12 repelling beads joined by 14 springs

Classical beads a to l move in three dimensions. Each of the springs ab, bc, bh, bl, cd, ch, de, ef, ei, fg, fi, gh, ij, ik has the energy r²/2, and each of the 66 pairs of beads adds 1/r, r being their distance. Springs can cross. Enclose the lowest energy E₀.

Bounds are rounded outwards (lower ones down, upper ones up), the best c down, and energies in other dimensions up. Unless stated otherwise, gaps come from the printed bounds.

For any w > 0, 1/r ≥ m(w) − wr²/2 with m = (3/2)w^(1/3), and equality at w = 1/r³. Giving each pair a weight w leaves Σ m(w) plus a quadratic form in the positions, with the matrix Ω = L − L(w), where L is the springs' graph Laplacian and L(w) that of the weights. So Ω ⪰ 0 proves E₀ ≥ Σ m(w).

Equal weights. The degrees are 1, 4, 3, 2, 3, 3, 2, 3, 4, 1, 1, 1, and det(λ − L) = λ(λ − 1)²(λ − 3)(λ − 4)(λ² − 6λ + 4)(λ² − 6λ + 6)(λ³ − 7λ² + 10λ − 2). Its lowest nonzero root, 0.23844, must cover the eigenvalue 12w of L(w), so w = 0.01987 and E₀ ≥ 26.81.

Paths. There are 14, 20, 15, 9, 4, 4 pairs at graph distances D = 1, 2, 3, 4, 5, 6. Try w = c/D³. By Cauchy–Schwarz a pair's r² is at most D times the sum of r² along a shortest path, so it loads each spring there by c/D², shared equally among such paths. The loads, divided by c, are
cd de fg gh: 1 + 3/4 + (11/2)/9 + (9/2)/16 + 2/25 + 2/36 = 2.7779
bc bh ei fi: 1 + 3/4 + 3/9 + (5/2)/16 + 2/25 + 2/36 = 2.3751
ab bl ij ik: 1 + 3/4 + 2/9 + 2/16 + 1/25 + 2/36 = 2.1928
ch ef: 1 + 2/4 + (3/2)/9 = 1.6667
Loads up to 1 keep Ω ⪰ 0, so c ≈ 0.3600. The unrounded c gives m ≈ 1.0671, 0.5335, 0.3557, 0.2668, 0.2134, 0.1778 and E₀ ≥ 34.91. Testing Ω directly allows c = 0.4224, for 36.82.

Free weights. E is convex in the Gram matrix of the beads, so its minimum in 11 dimensions is easy to find, and its unrounded distances give the best w, here rounded down.
pairs | D | r | w | m | r in 3D
ab bl ij ik | 1 | 1.318 | 0.436 | 1.1374 | 1.32
bc bh ei fi | 1 | 1.373 | 0.386 | 1.0922 | 1.37
cd de fg gh | 1 | 1.490 | 0.302 | 1.0064 | 1.49
ch ef | 1 | 1.115 | 0.722 | 1.3457 | 1.11
ac ah cl ej ek fj fk hl | 2 | 2.469 | 0.0664 | 0.6074 | 2.47
al jk | 2 | 1.750 | 0.186 | 0.8562 | 1.75
bd bg di gi | 2 | 2.862 | 0.0426 | 0.5239 | 2.86
ce fh | 2 | 2.801 | 0.0455 | 0.5355 | 2.80
cg df dh eg | 2 | 2.145 | 0.101 | 0.6986 | 2.14
ad ag dj dk dl gj gk gl | 3 | 3.894 | 0.0169 | 0.3849 | 3.89
be bf ci hi | 3 | 4.094 | 0.0145 | 0.3658 | 4.09
cf eh | 3 | 3.014 | 0.0365 | 0.4976 | 3.01
dg | 3 | 2.135 | 0.102 | 0.7008 | 2.13
ae af cj ck el fl hj hk | 4 | 5.147 | 0.00733 | 0.2914 | 5.15
bi | 4 | 5.310 | 0.00667 | 0.2824 | 5.31
ai bj bk il | 5 | 6.357 | 0.00389 | 0.2359 | 6.36
aj ak jl kl | 6 | 7.387 | 0.00248 | 0.2030 | 7.28–7.49
Ω has the diagonal 0.188, 2.227, 1.245, 0.939, 1.245, 1.245, 0.939, 1.245, 2.227, 0.188, 0.188, 0.188, and exact elimination finds only the positive pivots 0.188, 0.534, 0.900, 0.478, 0.339, 1.17, 0.04, 0.02, 0.176, 0.001, 0.0003. So E₀ ≥ 38.775. Weights of 14 digits (0.02 s) give 38.79275, and with the best of 150 descents in 3D,
38.79275 ≤ E₀ ≤ 38.79292.

Relative to the upper bound, the gap is 31% with equal weights, 10% with paths, 5.1% with the best c and 0.00044% with free weights. The relaxed optimum spans 4 dimensions (numerically), with Σx² = 75.0, 3.52, 1.53, 1.53 along its principal axes. The trial has Σx² = 75.0, 3.52, 3.06. Of the gap, from unrounded values, under 0.1% is the quadratic form Ω, and the tangents lose over 99.9%, led by the row of aj (over 99.9%). The best energies found in 1D (53.7348) and in 2D (38.8351) obey the same bound.